Barta's bound for the Heisenberg model on a 14-site fragment of the body-centred cubic lattice

For 14 spins 1/2, H = Σ Sᵢ·Sⱼ over 24 bonds: 1–2, 1–3, 1–4, 2–6, 2–7, 3–6, 3–7, 3–8, 4–7, 4–8, 4–9, 5–9, 6–10, 6–11, 7–11, 7–12, 8–11, 8–12, 8–13, 9–12, 9–13, 11–14, 12–14, 13–14. Bound the lowest energy E with total Sᶻ = 1, and the step from E to the lowest energy with Sᶻ = 2.

Bounds are rounded outwards (lower ones down, upper ones up) unless marked “about”. Errors and the step's range come from the printed bounds.

Rotating the sublattice {1,6,7,8,9,14} by π about z (Marshall) makes every exchange element −1/2, so E ≥ min Hψ/ψ for any ψ > 0 on the 3003 configurations with 6 spins down. By Lieb–Mattis the ground state has spin (8 − 6)/2 = 1, so E is its energy. If a counts antiparallel bonds, ψ = 1 has Hψ/ψ = 6 − a. As a is at most 24 and averages 24×2×6×8/(14×13) = 1152/91, −18 ≤ E ≤ −6.659.

Take ψ = tᵃ with t = 1.24. Exchanging an antiparallel bond's spins adds −½t^(the change in a) to the diagonal energy. The worst configuration at each a:
a | configurations | down spins of the worst | Hψ/ψ
24 | 1 | {1,6,7,8,9,14} | −6 − ½(2t⁻³ + 2t⁻⁴ + 6t⁻⁵ + 6t⁻⁶ + 8t⁻⁷) ≥ −9.684
22 | 1 | {2,3,4,11,12,13} | −5 − ½(2t⁻³ + 6t⁻⁴ + 4t⁻⁵ + 2t⁻⁶ + 8t⁻⁷) ≥ −8.639
21 | 2 | {1,5,6,7,8,14} | −4.5 − ½(t³ + t⁻² + 3t⁻³ + 2t⁻⁴ + 7t⁻⁵ + 3t⁻⁶ + 4t⁻⁷) ≥ −9.039
20 | 10 | {1,6,7,8,9,13} | −4 − ½(t⁴ + t⁻¹ + t⁻² + 3t⁻³ + 3t⁻⁴ + 7t⁻⁵ + 2t⁻⁶ + 2t⁻⁷) ≥ −9.023
19 | 20 | {1,6,7,8,9,12} | −3.5 − ½(t⁵ + 2t⁻¹ + t⁻² + 3t⁻³ + 4t⁻⁴ + 7t⁻⁵ + t⁻⁶) ≥ −9.062
18 | 34 | {1,2,6,8,9,14} | −3 − ½(t⁶ + 3t⁻¹ + 2t⁻² + 3t⁻³ + 3t⁻⁴ + 5t⁻⁵ + t⁻⁶) ≥ −9.090
17 | 66 | {1,6,7,9,11,13} | −2.5 − ½(t³ + t² + t + 2 + 3t⁻¹ + 2t⁻² + 5t⁻³ + 2t⁻⁴) ≥ −9.437
16 | 133 | {1,6,8,9,11,12} | −2 − ½(2t³ + 2t + 1 + 6t⁻¹ + 3t⁻² + 2t⁻³) ≥ −9.567
15 | 270 | {1,4,6,9,11,12} | −1.5 − ½(t³ + 4t + 2 + 8t⁻¹) ≥ −9.160
14 | 405 | {1,4,6,9,11,14} | −1 − ½(4t³ + 2t + 4 + 4t⁻¹) ≥ −9.667
13 | 566 | {2,3,6,8,9,13} | −0.5 − ½(t⁴ + t³ + 2t² + 5t + 3 + t⁻¹) ≥ −9.177
12 | 634 | {2,6,7,9,11,12} | −½(t⁴ + 4t³ + t² + 4t + 1 + t⁻¹) ≥ −9.148
11 | 444 | {2,4,7,9,10,12} | 0.5 − ½(2t⁵ + 4t³ + 4t + 1) ≥ −9.225
10 | 236 | {1,3,4,8,10,13} | 1 − ½(2t⁵ + t⁴ + 2t³ + 3t² + 2t) ≥ −8.567
9 | 126 | {1,2,4,7,9,12} | 1.5 − ½(3t⁵ + 5t³ + t) ≥ −8.284
8 | 41 | {2,5,6,9,10,13} | 2 − ½(6t⁴ + 2t²) ≥ −6.631
7 | 10 | {1,2,3,6,7,11} | 2.5 − ½(2t⁵ + 5t³) ≥ −5.199
6 | 4 | {1,2,3,5,6,10} | 3 − ½(t⁶ + 2t⁵ + t⁴ + 2t³) ≥ −4.838
So E ≥ −9.684. Raising t worsens the row a = 14, and lowering it a = 24. Numerically, those values of a hold 9.4% and 23% of the true state's weight.

For comparison, H is the sum of the stars of 3, 4 and 5 bonds around {1,6,7,8,9,14}, with the minima −(3 + 2)/4, −(4 + 2)/4 and −(5 + 2)/4, so E ≥ −2×1.25 − 2×1.5 − 2×1.75 = −9.

The eigenvector certifies −8.50866 ≤ E ≤ −8.50865. Barta's and Rayleigh's bounds, each optimized, with parameters counted after symmetry and errors relative to that upper end:
  tᵃ (1 parameter): −9.673 (14%) and −8.044 (5.5%)
  a factor per bond and site (18 parameters, 0.2 s): −9.070 (6.6%) and −8.360 (1.7%)
  + pairs at distance 2 (36 parameters, 0.2 s): −8.954 (5.2%) and −8.433 (0.89%)
  + all pairs (48 parameters, 0.2 s): −8.839 (3.9%) and −8.451 (0.68%)
Rayleigh's best t is about 1.298, and at its unrounded value Barta's bound is about −10.7.

With 5 spins down, such functions give [−7.884, −7.533]. So by them alone the step lies between −7.884 + 8.451 = 0.567 and −7.533 + 8.839 = 1.306. That sector's eigenvector certifies [−7.55409, −7.55408], and the two eigenvectors narrow the difference to [0.95456, 0.95458].